Ground-state energy of soft matter in 7 dimensions with the dome-shaped repulsion max(0, 1 − (r/1.6)²)³

Identical classical particles lie in 7 dimensions at mean density 1, with the pair energy v(r) = max(0, 1 − (r/1.6)²)³. They may coincide. Bound e₀, the infimum of the energy per particle e over all periodic configurations, with any cell and any number of particles in it.

Bounds are rounded outwards (lower ones down, upper ones up). Unless stated otherwise, gaps come from the printed bounds.

Poisson summation gives, for any smooth and rapidly falling radial h,
e = [ĥ(0) − h(0)]/2 + ½ Σ n (v − h)(r) + ½ Σ m ĥ(k),
where n is the mean number of partners at distance r, m ≥ 0 is the Bragg intensity at |k| > 0 (1 for each reciprocal vector of a lattice), and transforms use exp(−2πik·x). The first term is Cohn and Kumar's bound if h ≤ v and ĥ ≥ 0. Numerically v̂(0) = 4.730, and v̂ dips to −0.019 at k = 1.16, so h = v isn't allowed. The E₇* crystal has its first Bragg shell at 1.346, and putting that at the dip would take (1.346/1.16)⁷ = 2.8 particles per site.

The best trial crystal from a wider scan, and four of its rivals, with each pair on a site costing v(0) = 1. Both v and e use the unrounded r, and e covers all shells, with the tail bounded.
crystal | per site | first three r (n) on other sites | v(r) | e, at most
D₇⁺ | 2 | 1.461 (128), 1.561 (168), 2.138 (896) | 0.00463, 0.000108, 0 | 0.806
E₇ | 2 | 1.486 (252), 2.102 (1512), 2.574 (4144) | 0.00260, 0, 0 | 0.828
E₇ | 3 | 1.575 (378), 2.227 (2268), 2.727 (6216) | 3.12×10⁻⁵, 0, 0 | 1.006
D₇⁺ | 3 | 1.548 (192), 1.655 (252), 2.266 (1344) | 0.000266, 0, 0 | 1.026
E₇* | 2 | 1.421 (112), 1.641 (252), 2.17 (1152) | 0.00945, 0, 0 | 1.029

A certificate of degree 3. With x = 0.8πr² and y = πk²/0.8, the transform takes x, x², x³ times e⁻ˣ to 3.5 − y, 15.75 − 9y + y², 86.625 − 74.25y + 16.5y² − y³ times 0.8^(−7/2) e⁻ʸ. So
h = (0.996 + 0.129x + 0.0743x² − 0.0202x³) e⁻ˣ has
ĥ = 0.8^(−7/2) (0.8679 + 0.70215y − 0.259y² + 0.0202y³) e⁻ʸ.
Interval arithmetic proves h ≤ v and ĥ ≥ 0. It's nearly tight at r = 0 (v = 1.000, h = 0.9960), r = 1.53 (v = 0.0006269, h = 0.0005937) and k = 1.32 (ĥ = 4.1×10⁻⁵). With ĥ(0) = 1.8952 it gives e₀ ≥ 0.44.

Higher degrees, verified in the same way, with the best of five widths. Gaps are relative to the upper bound. The shells (uncertified) are the first with a weight over 0.001 in the relaxed optimum, the cheapest n, m ≥ 0 that obey Poisson's formula to that degree. No configuration need have them.
degree | x/πr² | r (n) | k (m) | lower bound | gap | seconds (for that width)
3 | 0.8 | 0 (0.65), 1.525 (354) | 1.324 (219) | 0.460 | 43% | 0.07
7 | 0.8 | 0 (1.01), 1.519 (311), 2.252 (3189) | 1.244 (154), 1.845 (1587) | 0.657 | 18% | 0.1
15 | 0.8 | 0 (1.07), 1.517 (302), 2.192 (2211) | 1.231 (145), 1.78 (1066) | 0.695 | 14% | 0.1
27 | 0.8 | 0 (1.08), 1.517 (301), 2.188 (2146) | 1.23 (145), 1.775 (1032) | 0.697 | 14% | 0.3
41 | 1.2 | 0 (1.08), 1.517 (301), 2.188 (2144) | 1.23 (145), 1.775 (1031) | 0.697 | 14% | 0.5
So 0.697 ≤ e₀ ≤ 0.806.

The gap, from unrounded values, shell by shell in the best trial state:
shell | n or m | share of gap
r = 0 | 1 | under 0.1%
r = 1.461 | 128 | 52.0%
r = 1.561 | 168 | 28.1%
k = 1.198 | 64 | 6.0%
k = 1.281 | 84 | 10.2%
k = 1.754 | 448 | 0.3%
Farther shells supply 3.4%.

The last h also proves e₀ ≥ 1.197ρ − 0.5 at every density ρ. If no two particles are closer than r₀, h ≤ v is only needed beyond it, and degree 41 gives e ≥ 0.719 for r₀ = 0.2, e ≥ 0.747 for r₀ = 0.3 and e ≥ 0.840 for r₀ = 0.5. So no configuration that keeps all particles 0.5 apart can reach e₀.